Cutting an acyclic C₁₃H₁₅ radical into fragments: lower bounds in the Hubbard model

The molecule is C₁₃H₁₅, with the SMILES [CH2]C(=C)C(C=C)=C(C=C)C(=C)C=C. Its 13 carbons, numbered in that order, have one π orbital each, and the 12 bonds are 1–2–3, 4–5–6, 7–8–9, 10–11, 12–13, 2–4, 4–7, 7–10 and 10–12. The Hamiltonian is H = −t Σ hᵢⱼ + U Σ nᵢ↑nᵢ↓, where hᵢⱼ = Σσ (c†ᵢσ cⱼσ + h.c.) hops along a bond. Here t = 1 and U = 3, so energies are in units of t.

We bound E₀, the lowest energy of this finite lattice model with 13 π electrons, using interacting pieces of at most six atoms.

Bounds are rounded outwards (lower ones down, upper ones up), unless marked “about”. Gaps and percentages come from the printed numbers.

From above, the best determinant found gives −6.983 and a matrix-product state of bond dimension 200 gives E₀ ≤ −8.217, with a hopping energy of −12.9. For a lower bound, put xᵢ = nᵢ − 1 and qᵢ = xᵢ²/2. Since Σxᵢ = 0, the on-site terms equal 3Σqᵢ. If H is cut into pieces, E₀ is at least the sum of their lowest eigenvalues, each taken over all electron numbers N and spins S (Anderson's bound).

Start with the stars (an atom and its neighbours). A piece that lies inside a larger one is dropped. Each term is shared equally among those of the seven pieces that contain it. Like pieces share a row.

piece | how many | N, S | energy ≥
−(h₁₂ + h₂₃) − (1/2)h₂₄ + 3(q₁ + q₃) + (3/2)q₂ + (3/4)q₄ | 1 | 4, 1 | −1.8783
−(1/2)(h₂₄ + h₄₅ + h₄₇) + (3/2)(q₂ + q₅) + (3/4)(q₄ + q₇) | 1 | 4, 1 | −1.1621
−(1/2)h₄₅ − h₅₆ + (3/4)q₄ + (3/2)q₅ + 3q₆ | 2 | 3, 1/2 | −1.3509
−(1/2)(h₄₇ + h₇₈ + h₇,₁₀) + (3/4)(q₄ + q₇) + (3/2)q₈ + q₁₀ | 1 | 4, 1 | −1.2031
−(1/2)(h₇,₁₀ + h₁₀,₁₂) − h₁₀,₁₁ + (3/4)q₇ + q₁₀ + 3q₁₁ + (3/2)q₁₂ | 1 | 4, 1 | −1.5938
−(1/2)h₁₀,₁₂ − h₁₂,₁₃ + q₁₀ + (3/2)q₁₂ + 3q₁₃ | 1 | 3, 1/2 | −1.3378

So E₀ ≥ −1.8783 − 1.1621 − 2×1.3509 − 1.2031 − 1.5938 − 1.3378 = −9.8769. The pieces' ground states disagree: ⟨h₇,₁₀⟩ is 0.85 in {7, 10, 11, 12} but 1.11 in {4, 7, 8, 10} (the symmetry-averaged trial state has 0.74), and ⟨q₄⟩ is 0.047 in {1, 2, 3, 4} but 0.189 in {2, 4, 5, 7} (the trial state has 0.149). Moving a little of a term to the piece where it contributes the higher energy raises the sum.

The next table tunes the shares, then adds a free-electron piece that spans the whole graph (its minimum is −Σ|one-electron levels|), and then lets overlapping pieces trade terms Sᵢ·Sⱼ, xᵢxⱼ and longer hops that cancel in the sum.

pieces | how many | atoms in each | equal | tuned | free piece | trades | gap/hopping energy | seconds
bonds | 12 | 2 | −16.314 | −16.155 | −12.104 | −12.104 | 30% | 1.1
stars | 7 | 3–4 | −9.877 | −8.833 | −8.833 | −8.808 | 4.6% | 1.8
connected triples | 15 | 3 | −11.367 | −10.217 | −9.968 | −9.892 | 13% | 3.2
connected sets of four | 22 | 4 | −11.653 | −8.833 | −8.833 | −8.758 | 4.2% | 12
bonds with all their neighbours | 6 | 5–6 | −10.173 | −8.612 | −8.612 | −8.561 | 2.7% | 14

For the bonds with all their neighbours, the three steps remove 80%, 0% and 3% of the equal shares' gap. Without the free piece, the tuned bonds do worse than simply dropping U, which gives about −15.10.

Here is a whole certificate on the bonds with all their neighbours, with the shares from the column “tuned” rounded. One piece is left with no terms. A piece's slack is its mean in the trial state less its bound.

piece | copies | N, S | energy ≥ | slack
−(h₁₂ + h₂₃) − 0.85h₂₄ − 0.2h₄₅ − 0.25h₄₇ + 3(q₁ + q₂ + q₃) + 1.55q₄ | 1 | tie, 5 to 7 electrons | −2.192 | 0.096
−0.15h₂₄ − 0.8h₄₅ − 0.2h₄₇ − h₅₆ + 1.25q₄ + 3(q₅ + q₆) + 0.1q₇ | 1 | 5, 1/2 | −1.616 | 0.086
−0.4h₄₇ − 0.9h₇₈ − 0.25h₇,₁₀ − h₈₉ + 0.2q₄ + 2q₇ + 3(q₈ + q₉) − 0.05q₁₀ | 1 | 4, 0 or 6, 0 | −1.930 | 0.133
−0.15(h₄₇ + h₁₀,₁₂) − 0.1h₇₈ − 0.4(h₇,₁₀ + h₁₀,₁₁) + q₇ + 1.1q₁₀ + 1.2q₁₁ − 0.05q₁₂ | 1 | tie, 4 to 8 electrons | −0.851 | 0.081
−0.35h₇,₁₀ − 0.6h₁₀,₁₁ − 0.85h₁₀,₁₂ − h₁₂,₁₃ − 0.1q₇ + 1.95q₁₀ + 1.8q₁₁ + 3.05q₁₂ + 3q₁₃ | 1 | 4, 0 or 6, 0 | −2.050 | 0.025

So E₀ ≥ −2.192 − 1.616 − 1.930 − 0.851 − 2.050 = −8.639. The slacks add up to 0.421, which is this certificate's gap up to rounding, and 32% of that lies in the piece on {4, 7, 8, 9, 10}. The best entry in the table of all the cuts gives −8.561 ≤ E₀ ≤ −8.217.